A lower bound worked in full for HCN⁺, (3e, 4o)

The model geometry is linear, with these bond lengths in Å: C–N 1.21; C–H 1.11. H is the Coulomb Hamiltonian of 3 electrons in the 4 natural orbitals of a ²B₂ CASSCF/cc-pVDZ solution, with 5 inner orbitals (5 a₁) kept full.

Orbitals (C2v labels; main atomic weights):
1 (b₁): π(C–N); N 2p 54%, C 2p 45%
2 (b₂): π(C–N); N 2p 59%, C 2p 40%
3 (b₁): π*(C–N); C 2p 54%, N 2p 45%
4 (b₂): π*(C–N); C 2p 58%, N 2p 40%

With E_pq = Σ_σ a†_pσ a_qσ, and leaving out the constant energy of the nuclei and inner orbitals, H = Σ h_pq E_pq + ½ Σ (pq|rs)(E_pq E_rs − δ_qr E_ps). The integrals below, rounded to whole millihartrees (mEh), define this finite model, whose lower bounds say nothing about the continuum. Those not related to them by permutation symmetry are zero.
h₁₁ = −1911, h₂₂ = −1921, h₃₃ = −1534, h₄₄ = −1524, h₁₃ = 101, h₂₄ = −84
(11|11) = 550, (22|22) = 563, (33|33) = 593, (44|44) = 595, (11|22) = 511, (11|33) = 556, (11|44) = 515, (22|33) = 518, (22|44) = 557, (33|44) = 546
(12|12) = 22, (13|13) = 175, (14|14) = 17, (23|23) = 17, (24|24) = 171, (34|34) = 24
(11|13) = −47, (11|24) = 42, (12|14) = 3, (12|23) = −5, (12|34) = −20, (13|22) = −54, (13|24) = −140, (13|33) = −29, (13|44) = −17, (14|23) = −17, (22|24) = 63, (23|34) = 2, (24|33) = 29, (24|44) = 19

Enclose its lowest doublet energy E by a trial state and a certificate short enough to check.

Energy bounds are rounded outwards (lower ones down, upper ones up), and floors on eigenvalues and the certificate's constant are rounded down. Gaps come from the printed energies.

The determinant Φ with occupations |2100⟩ has E₀ = 2h₁₁ + h₂₂ + (11|11) + 2(11|22) − (12|12) = −4193. These orthogonal functions have its spin:
E₃₁²Φ/2, with coupling to Φ (13|13) = 175, lies −2h₁₁ + 2h₃₃ − (11|11) + (33|33) − 2(11|22) + 2(22|33) + (12|12) − (23|23) = 816 above it
E₃₁E₄₂Φ, with squared norm 2 and coupling to Φ 2(13|24) − (14|23) = −263
On Φ and these, H − E₀ has the lower triangle [0; 175, 816; −263, −260, 1991]. The coefficients 1, −0.17, 0.1 give E ≤ −4193 − 59.7676/1.0489 ≤ −4249.98. Full CI, which is numerically exact, gives E ≤ −4251.514, so the correlation energy E₀ − E is 58.514 mEh.

On 3 electrons, H is a sum over pairs of K = (h + h′)/2 + v, where h and h′ act on the pair's two electrons and v is their repulsion. A doublet has on average 1.5 singlet and 1.5 triplet pairs. Each costs at least K's lowest eigenvalue for its spin (the D condition). The normalized pair 11 has 2×(−1911)/2 + 550 = −1361.0, and 12 has (−1911 − 1921)/2 + 511 ± 22. Here are K's blocks, as rounded lower triangles, each with a floor on its eigenvalues that was proved by exact elimination.
Singlet 11, 13, 22, 24, 33, 44: [−1361.0; 4.9, −991.5; 22.0, −7.1, −1358.0; 4.2, −37.0, 29.7, −994.5; 175.0, 30.4, 17.0, 2.8, −941.0; 17.0, 0, 171.0, −32.5, 24.0, −929.0] ≥ −1434.4
Singlet 12, 14, 23, 34: [−1383.0; 3.0, −1185.5; −8.5, −160.0, −1192.5; −157.0, 33.5, −11.0, −959.0] ≥ −1435.6
Triplet 12, 14, 23, 34: [−1427.0; −3.0, −1219.5; −1.5, 120.0, −1226.5; −123.0, 33.5, 15.0, −1007.0] ≥ −1460.6
Triplet 13, 24: [−1341.5; −3.0, −1336.5] ≥ −1343.0
So E ≥ −1.5×1435.6 − 1.5×1460.6 = −4344.3, a gap of 159% of the correlation energy.

Holes give the Q condition. The full shell has the Fock elements F₁₁ = −1911 + 550 + 2×511 − 22 + 2×556 − 175 + 2×515 − 17 = 1589, F₂₂ = −1921 + 563 + 2×511 − 22 + 2×518 − 17 + 2×557 − 171 = 1604, F₃₃ = −1534 + 593 + 2×556 − 175 + 2×518 − 17 + 2×546 − 24 = 2083, F₄₄ = −1524 + 595 + 2×515 − 17 + 2×557 − 171 + 2×546 − 24 = 2095, F₁₃ = −112 and F₂₄ = 135, and the energy tr(h + F) = 481. Its 5 holes have −F for h and the same repulsion, and form 4 singlet and 6 triplet pairs.
Singlet 11, 13, 22, 24, 33, 44: [−244.5; −26.9, −187.0; 22.0, −7.1, −239.0; 4.2, −37.0, 41.4, −196.8; 175.0, −1.4, 17.0, 2.8, −448.5; 17.0, 0, 171.0, −20.9, 24.0, −452.5] ≥ −559.7
Singlet 12, 14, 23, 34: [−265.3; 11.3, −389.0; −31.0, −160.0, −386.8; −157.0, 11.0, −2.8, −474.5] ≥ −560.3
Triplet 12, 14, 23, 34: [−309.3; 5.3, −423.0; 21.0, 120.0, −420.8; −123.0, 11.0, 6.8, −522.5] ≥ −580.1
Triplet 13, 24: [−537.0; −3.0, −538.8] ≥ −541.1
So E ≥ 481 − 4×560.3 − 6×580.1 = −5240.8, a gap of 1691%.

Subtracting squares first does better. Let γ_pq = ⟨E_pq⟩ and Γ_pq,rs = Σ_στ ⟨a†_pσ a†_qτ a_sτ a_rσ⟩ = Γ_qp,sr = Γ_rs,pq in a real state, so that ⟨H⟩ = Σ h_pq γ_pq + ½ Σ (pr|qs) Γ_pq,rs. ‖B‖² is ⟨B†B⟩ summed over any spin components, P†_pq = a†_p↑a†_q↓ + a†_q↑a†_p↓ (one term if p = q), and σ_pq = a†_p σ a_q with Pauli's matrices.
s₁ = ‖E₁₃ − 0.81E₂₄ + 0.26E₃₁ − 0.26E₄₂‖² = 0.0676γ₁₁ + 0.0676γ₂₂ + γ₃₃ + 0.6561γ₄₄ + 1.0676Γ₁₃,₃₁ + 0.7237Γ₂₄,₄₂ + 0.52Γ₁₁,₃₃ − 0.9412Γ₁₂,₃₄ − 1.7552Γ₁₄,₃₂ + 0.4212Γ₂₂,₄₄
s₂ = ‖P†₂₂ + 0.61P†₁₁ + 0.13P†₄₄‖² = 1.389 − 0.3721γ₁₁ − γ₂₂ − 0.0169γ₄₄ + 0.18605Γ₁₁,₁₁ + 0.5Γ₂₂,₂₂ + 0.00845Γ₄₄,₄₄ + 0.61Γ₁₁,₂₂ + 0.0793Γ₁₁,₄₄ + 0.13Γ₂₂,₄₄
s₃ = ‖σ₄₄ + 0.8σ₃₃ + 0.62σ₂₄‖² = 1.92γ₃₃ + 4.1532γ₄₄ − 0.7688Γ₂₄,₂₄ − 0.3844Γ₂₄,₄₂ − 1.92Γ₃₃,₃₃ − 1.6Γ₃₄,₃₄ − 3.2Γ₃₄,₄₃ − 3Γ₄₄,₄₄ − 1.984Γ₂₃,₃₄ − 0.992Γ₂₃,₄₃ − 3.72Γ₂₄,₄₄
s₄ = ‖E₂₄ − 0.18E₃₁ + 0.15E₄₂ + 0.08E₂₂‖² = 0.0324γ₁₁ + 0.0289γ₂₂ + γ₄₄ + 0.16γ₂₄ + 0.0324Γ₁₃,₃₁ + 0.0064Γ₂₂,₂₂ + 1.0225Γ₂₄,₄₂ − 0.0288Γ₁₂,₃₂ − 0.36Γ₁₂,₃₄ − 0.054Γ₁₄,₃₂ + 0.184Γ₂₂,₂₄ + 0.3Γ₂₂,₄₄

In ⟨H⟩ − 212.5s₁ − 25.3s₂ − 18s₃ − 39s₄, these coefficients change:
constant: −1.389×25.3 ≥ −35.15
γ₁₁: −1911 − 0.0676×212.5 + 0.3721×25.3 − 0.0324×39 ≈ −1917.21
γ₂₂: −1921 − 0.0676×212.5 + 25.3 − 0.0289×39 ≈ −1911.19
γ₃₃: −1534 − 212.5 − 1.92×18 = −1781.06
γ₄₄: −1524 − 0.6561×212.5 + 0.0169×25.3 − 4.1532×18 − 39 ≈ −1776.75
γ₂₄: −168 − 0.16×39 = −174.24
Γ₁₁,₁₁: 275 − 0.18605×25.3 ≈ 270.29
Γ₁₃,₃₁: 175 − 1.0676×212.5 − 0.0324×39 ≈ −53.13
Γ₂₂,₂₂: 281.5 − 0.5×25.3 − 0.0064×39 ≈ 268.6
Γ₂₄,₂₄: 557 + 0.7688×18 ≈ 570.84
Γ₂₄,₄₂: 171 − 0.7237×212.5 + 0.3844×18 − 1.0225×39 ≈ −15.74
Γ₃₃,₃₃: 296.5 + 1.92×18 = 331.06
Γ₃₄,₃₄: 546 + 1.6×18 = 574.8
Γ₃₄,₄₃: 24 + 3.2×18 = 81.6
Γ₄₄,₄₄: 297.5 − 0.00845×25.3 + 3×18 ≈ 351.29
Γ₁₁,₂₂: 22 − 0.61×25.3 ≈ 6.57
Γ₁₁,₃₃: 175 − 0.52×212.5 = 64.5
Γ₁₁,₄₄: 17 − 0.0793×25.3 ≈ 14.99
Γ₁₂,₃₂: −108 + 0.0288×39 ≈ −106.88
Γ₁₂,₃₄: −280 + 0.9412×212.5 + 0.36×39 ≈ −65.96
Γ₁₄,₃₂: −280 + 1.7552×212.5 + 0.054×39 ≈ 95.09
Γ₂₂,₂₄: 126 − 0.184×39 ≈ 118.82
Γ₂₂,₄₄: 171 − 0.4212×212.5 − 0.13×25.3 − 0.3×39 ≈ 66.51
Γ₂₃,₃₄: 4 + 1.984×18 ≈ 39.71
Γ₂₃,₄₃: 58 + 0.992×18 ≈ 75.86
Γ₂₄,₄₄: 38 + 3.72×18 = 104.96
Sharing each, unrounded, among its equal moments gives new integrals, and a new K.
Singlet 11, 13, 22, 24, 33, 44: [−1376.63; 4.95, −1346.27; 6.57, −7.07, −1373.99; 4.24, −37.00, 22.42, −1288.88; 64.50, 30.41, 17.00, 2.83, −1118.94; 14.99, 0, 66.51, 12.61, 24.00, −1074.18] ≥ −1392.28
Singlet 12, 14, 23, 34: [−1381.20; 1.44, −1314.98; −7.94, 27.54, −1311.13; −49.98, 33.50, 14.22, −1122.51] ≥ −1392.17
Triplet 12, 14, 23, 34: [−1425.20; −4.56, −1348.98; −2.06, −67.54, −1345.13; −15.98, 33.50, 25.49, −1285.71] ≥ −1427.03
Triplet 13, 24: [−1240.01; −3.00, −1257.39] ≥ −1257.90
So E ≥ −35.15 − 1.5×1392.28 − 1.5×1427.03 ≥ −4264.12, a gap of 22%, and with the short trial state −4264.12 ≤ E ≤ −4249.98.

What each square buys, with the weights optimized afresh each time:
square | E ≥ with those up to it | E ≥ with all but it
s₁ | −4281.0 | −4334.8
s₂ | −4271.1 | −4279.1
s₃ | −4267.0 | −4270.2
s₄ | −4264.1 | −4267.0

A semidefinite program over all squares of aa, a†a† and a†a (DQG) certifies −4259.81 (a gap of 14%, in 0.06 s). Adding T1 and T2′, the sums of two squares of cubic operators whose three-electron terms cancel, gives −4254.17 (a gap of 4.5%, in 0.2 s).